Completing the square for He₂H₂⁵⁺ as a disphenoid

Nuclei 1,2 (charge 1) are at height z = 0.8, 1 from the z axis, at azimuths 0° and 180°; nuclei 3,4 (charge 2) are at height z = −0.8, 1 from the z axis, at azimuths 90° and 270°. They are held fixed. An electron in ℝ³, at distances r₁, …, r₄ from them, has H = −½Δ − 1/r₁ − 1/r₂ − 2/r₃ − 2/r₄ in atomic units. We bound its ground energy E from below by an inequality that holds point by point.

Bounds are rounded outwards (lower ones down, upper ones up), and the proved floor on W also leaves a small margin. Gaps, and the percentages of them closed, come from the printed numbers.

For any real vector field F, ‖∇ψ + Fψ‖² ≥ 0 shows that E is at least the infimum of W = V + ½div F − ½|F|², V being H's potential. With unit vectors uᵢ pointing away from the nuclei, div uᵢ = 2/rᵢ. So F = u₁ + u₂ + 2u₃ + 2u₄ cancels V exactly, but reaches |F| = 6 far away and proves only E ≥ −18.

The point group C₂v makes the sites within {1,2} and {3,4} equivalent. The distances are
site | to 1 | to 2 | to 3 | to 4
1 | 0 | 2 | 2.14 | 2.14
3 | 2.14 | 2.14 | 0 | 2

Keep those cusps but let F = Σ fᵢuᵢ weaken with tᵢ = rᵢ/(rᵢ + 1.5). Then V + ½div F = Σ [(fᵢ − Zᵢ)/rᵢ + ½uᵢ·∇fᵢ], Zᵢ being the charges. Tuning the coefficients, and then searching among round ones nearby, gives
f₁ = 1 − 1.7t₁ − 1.4t₁² + 1.3t₁t₂ + 0.3t₁(t₃+t₄),
f₃ = 2 − 3.4t₃ − 4t₃² + 1.8t₃(t₁+t₂) + 3.4t₃t₄,
and the others by symmetry. Far away every t is 1, so Σ fᵢ = 2×(−0.2) + 2×1.6 = 2.8 and W = −3.92. At some nearer points, in floating point, with W from the two rounded columns before it:
point | all tᵢ | all fᵢ | V + ½div F | ½F² | W
centroid | 0.46 0.46 0.46 0.46 | 0.32 0.32 1.07 1.07 | −3.907 | 0.436 | −4.343
midway 1–2 | 0.40 0.40 0.56 0.56 | 0.44 0.44 0.72 0.72 | −3.559 | 0.749 | −4.308
midway 3–4 | 0.56 0.56 0.40 0.40 | 0.16 0.16 1.35 1.35 | −3.564 | 0.035 | −3.599
midway 1–3 | 0.42 0.54 0.42 0.54 | 0.46 0.12 1.38 0.68 | −3.449 | 0.719 | −4.168
1.5 beyond 1, seen from the centroid | 0.50 0.69 0.70 0.70 | 0.46 −0.10 0.82 0.82 | −1.380 | 1.898 | −3.278
At a nucleus W stays finite, but can depend on the direction of approach: −3.97 ± 0.44 at 1 and −3.76 ± 0.67 at 3. The lowest value that a search finds is −4.469, at the distances 2.2, 2.6, 0.59, 2.1 from the nuclei. Points prove nothing between them, so interval arithmetic covers space, up to symmetry, with about 30000 boxes, and proves W ≥ −4.48 in all of them and beyond. Hence E ≥ −4.48.

W is concave in the coefficients, so tuning them is a convex problem. The proved floors below come from unrounded coefficients, tuned with a penalty on their size and a margin far away to spare boxes; the last column is the optimum without those, on sample points and uncertified. If ten million boxes give no proof, the penalty is raised, and the table counts only the last try. Gaps are measured from the top of −4.197 ≤ E ≤ −4.180, which 15 Sturmian shells give in 2.0 s.
terms in fᵢ | coefficients | E ≥ | gap/(−E) | boxes | time | optimum
tᵢ | 2 | −7.79 | 86% | 1000 | 0.7 s | −7.73
up to tᵢ² | 4 | −6.49 | 55% | 3000 | 0.4 s | −6.37
up to tᵢ⁴ | 8 | −4.78 | 14% | 30000 | 0.7 s | −4.76
up to tᵢ², tᵢtⱼ | 8 | −4.45 | 6.5% | 30000 | 1.2 s | −4.44
up to tᵢ³, tᵢtⱼ | 10 | −4.45 | 6.5% | 30000 | 1.4 s | −4.44
up to tᵢ⁴, tᵢtⱼ, tᵢ²tⱼ, tᵢtⱼ² | 20 | −4.273 | 2.2% | 500000 | 4.3 s | −4.270

From the optimum −6.37, two more powers of tᵢ close 74% of the gap, and the products tᵢtⱼ instead close 88%. Leaving out one product and its symmetric partners lowers the optimum −4.44 to −4.90 for t₁t₃ (2.14 apart) and −4.79 for t₃t₄ (2 apart), but widens the fourth row's optimal gap by under a fifth for t₁t₂ (2 apart).